Saturation field of competing exchange on a six-coordinated tetragonal net, J = (1, −1, 0.5)

Spins 1/2 sit on an infinite six-coordinated tetragonal net. Its 3D cell has two sites (A1, A2), and A1(1,1,0) is A1 shifted by (1,1,0) cells. Each cell's six bonds form three symmetry classes:
class 1, J₁ = 1: A1–A1(1,1,0), A2–A2(1,−1,0) (making chains)
class 2, J₂ = −1: A1–A1(1,0,0), A2–A2(0,1,0) (making chains)
class 3, J₃ = 0.5: A1–A2, A1–A2(0,0,−1) (making chains)
H = Σ J Sᵢ·Sⱼ − h Σ Sᶻᵢ counts each bond once, with ħ = 1. Bound h*, the least h at which the fully polarized state is a ground state.

Bounds are rounded outwards (lower ones down, upper ones up). Gaps come from the printed bounds.

Let p₁, p₂, p₃ average the singlet projector Π = 1/4 − S·S by class, and n average ν = 1/2 − Sᶻ. A cell's energy exceeds the polarized state's by −2p₁ + 2p₂ − p₃ + 2hn. Since 0 ≤ Πᵢⱼ ≤ νᵢ + νⱼ, and the antiferromagnetic couplings sum to 3 at A1, h* ≤ 3.

Give a magnon, or one flipped spin, the amplitudes u = 4, −1 on A1, A2, changing sign with each step along the second axis. A bond's Π is then (Δu)²/2, and by class Σ(Δu)² is 2² + 8² = 68, 4 and 2 × 5² = 50. So h* ≥ (68 − 4 + 0.5 × 50)/(2 × 17) = 89/34 > 2.617.

This optimized state lies below the polarized one for h under its entry, by interval arithmetic.
state | h* ≥
one magnon, with Bloch phases (0°, 180°, 0°) per cell | 2.618
A search for compact bound states of two, three or four magnons found none that beats one magnon.

Spread the coefficients of −2p₁ + 2p₂ − p₃ + 2hn over a cluster to make an operator W, perhaps with added terms whose weights cancel over equivalent places. If W ≥ 0, then summing its symmetry copies shows that no state lies below the polarized one, so h* ≤ h. Here is one of 24 clusters tried with tuned weights, the best trade-off of bound and simplicity in its size range:
I, a pentagon with two of its 19 neighbours: A1, A2, A2(0,1,0), A1(0,1,0), A1(−1,0,0), A1(−1,1,0), A2(−1,1,0)
The table has the best h at which a search by Newton's method certified each, to 0.001, with the number of free weights in brackets.
cluster | sites | equal weights | tuned weights | added pair terms | gap relative to 2.618 | seconds
I | 7 | 3.794 | 2.643 (11) | 2.619 (39) | 0.038% | 0.5

At h = 2.65, number the sites of I from 1 to 7 and share out these weights evenly:
Π, class 1, total −2: −1.001 over 2–7; −0.999 over 4–5
Π, class 2, total 2: 0.5 over 1–5; 1 over 2–3; 0.5 over 4–6
Π, class 3, total −1: −0.25 over 1–2; −0.5 over 3–4; −0.25 over 6–7
ν, total 5.3: 0.168 over 1; 1.134 over 2; 0.335 over 3; 1.346 over 4; 0.966 over 5; 0.169 over 6; 1.182 over 7
With 1 to 6 flipped spins, W's lowest levels are 0.0022, 0.038, 0.20, 0.56, 0.98, 3.1, and no other sector of flipped spins goes below the least of them. Interval Cholesky factorization proves W ≥ 0.0022 outside the polarized state, where it vanishes, so h* ≤ 2.65. The table's 2.643 comes from a separate certificate at that h, with the weights tuned to seven decimals.

The best upper bound is the table's entry for I with added pair terms, whose certificate isn't printed. So 2.618 ≤ h* ≤ 2.619. The two sides are only 0.001 apart.